Heisenberg wheel of seven spins with a staggered mode

With Pauli matrices X, Y, Z, and no cut-off on the quanta, whose energy is the unit,
H = h + a†a + gV(a + a†), g = 0.2,
h = 0.25(X₁X₂ + Y₁Y₂ + Z₁Z₂ + X₁X₃ + Y₁Y₃ + Z₁Z₃ + X₁X₄ + Y₁Y₄ + Z₁Z₄ + X₁X₅ + Y₁Y₅ + Z₁Z₅ + X₁X₆ + Y₁Y₆ + Z₁Z₆ + X₁X₇ + Y₁Y₇ + Z₁Z₇ + X₂X₃ + Y₂Y₃ + Z₂Z₃ + X₂X₇ + Y₂Y₇ + Z₂Z₇ + X₃X₄ + Y₃Y₄ + Z₃Z₄ + X₄X₅ + Y₄Y₅ + Z₄Z₅ + X₅X₆ + Y₅Y₆ + Z₅Z₆ + X₆X₇ + Y₆Y₇ + Z₆Z₇),
V = Z₁ − Z₂ − Z₃ − Z₄ − Z₅ − Z₆ − Z₇.
Enclose the lowest energy E.

Bounds are rounded outwards (lower ones down, upper ones up). Gaps come from the printed numbers.

h has the lowest level −3.118. With |A|² = A†A, dropping |a + gV|² leaves h − 0.04V² ≥ −3.386, where
V² = 7 − 2(Z₁Z₂ + Z₁Z₃ + Z₁Z₄ + Z₁Z₅ + Z₁Z₆ + Z₁Z₇ − Z₂Z₃ − Z₂Z₄ − Z₂Z₅ − Z₂Z₆ − Z₂Z₇ − Z₃Z₄ − Z₃Z₅ − Z₃Z₆ − Z₃Z₇ − Z₄Z₅ − Z₄Z₆ − Z₄Z₇ − Z₅Z₆ − Z₅Z₇ − Z₆Z₇).
The bound ignores the commutators
C = [h, V] = i(X₁Y₂ − Y₁X₂ + X₁Y₃ − Y₁X₃ + X₁Y₄ − Y₁X₄ + X₁Y₅ − Y₁X₅ + X₁Y₆ − Y₁X₆ + X₁Y₇ − Y₁X₇),
D = [V, C] = −4(X₁X₂ + Y₁Y₂ + X₁X₃ + Y₁Y₃ + X₁X₄ + Y₁Y₄ + X₁X₅ + Y₁Y₅ + X₁X₆ + Y₁Y₆ + X₁X₇ + Y₁Y₇),
C†C = 12 − 2(Z₁Z₂ + Z₁Z₃ + Z₁Z₄ + Z₁Z₅ + Z₁Z₆ + Z₁Z₇ − X₂X₃ − Y₂Y₃ − X₂X₄ − Y₂Y₄ − X₂X₅ − Y₂Y₅ − X₂X₆ − Y₂Y₆ − X₂X₇ − Y₂Y₇ − X₃X₄ − Y₃Y₄ − X₃X₅ − Y₃Y₅ − X₃X₆ − Y₃Y₆ − X₃X₇ − Y₃Y₇ − X₄X₅ − Y₄Y₅ − X₄X₆ − Y₄Y₆ − X₄X₇ − Y₄Y₇ − X₅X₆ − Y₅Y₆ − X₅X₇ − Y₅Y₇ − X₆X₇ − Y₆Y₇).

Eigenstates have ⟨[H, Va]⟩ = ⟨(C − V)a − gV²⟩ = 0. Adding cg times this and its adjoint turns the square into |a + g(1 − c)V − gcC|², and leaves h − g²[(1 + c²)V² − c(1 − c)D + c²C†C]. Its lowest level, a lower bound on E for any c, is at least −3.357 at c = 0.1, −3.350 at 0.15, −3.348 at 0.2, −3.352 at 0.25 and −3.360 at 0.3 (near the best of eleven values tried, 60 ms in all). For c = 0.2 the operator is
h − 0.0416V² + 0.0064D − 0.0016C†C.

The adiabatic bound works with the coordinate q = (a + a†)/2 instead. The zero-point energy of an oscillator of frequency κ gives a†a ≥ (1 − κ²)q² − (1 − κ)/2, and what is left can be minimized at each q. The lowest level of h + 0.4qV is concave in q, so it lies above its chords, and its slope is at most 2.8 in size. At q = 0, ±0.2, …, ±1.6 it is at least −3.119, −3.266, −3.437, −3.625, −3.825, −4.034, −4.25, −4.551, −4.933. With κ = 0.5 the worst piece is −3.025 − q + 0.75q² − 0.25, at q ≈ 0.667, so E ≥ −3.609. A finer and wider grid gives −3.607 at κ = 0.5, and a coherent state at q = 0.45 gives E ≤ −3.279.

Ritz gives −3.276 with 1 quantum, −3.3099 with 2 and −3.315807 with 4. From below, E ≥ x if every 128×128 pivot Fₙ = h + n − x − (n + 1)g²VFₙ₊₁⁻¹V is positive, where a completed square shows Fₙ ≥ n/2 for large n. With that and Ritz at 19 quanta, E is in [−3.3158594, −3.3158593] (0.3 s). Relative to the shift from h's level (≈ 0.198) the gaps are 35% (square), 16% (commutator) and 147% (adiabatic).

uncertified means | h | V² | D | C†C
lowest level at c = 0 | −3.11 | 7.01 | 9.79 | 8.00
at c = 0.2 | −3.10 | 7.19 | 9.46 | 8.00
Ritz state, with ⟨a†a⟩ ≈ 0.20 | −3.06 | 7.32 | 8.81 | 8.00

As g varies, with the lower bounds on the left:
g | square | commutator (c) | adiabatic (κ) | E | coherent state
0.05 | −3.134 | −3.132 (0.2) | −3.210 (0.9) | [−3.129, −3.128] | −3.125
0.1 | −3.183 | −3.172 (0.2) | −3.319 (0.8) | [−3.162, −3.161] | −3.148
0.15 | −3.266 | −3.242 (0.2) | −3.450 (0.65) | [−3.222, −3.221] | −3.195
0.2 | −3.386 | −3.348 (0.2) | −3.607 (0.5) | [−3.316, −3.315] | −3.279
0.3 | −4.647 | −4.633 (0.05) | −5.091 (0.05) | [−4.609, −4.608] | −4.603
0.4 | −8.006 | −7.993 (0.03) | −8.465 (0.05) | [−7.973, −7.972] | −7.969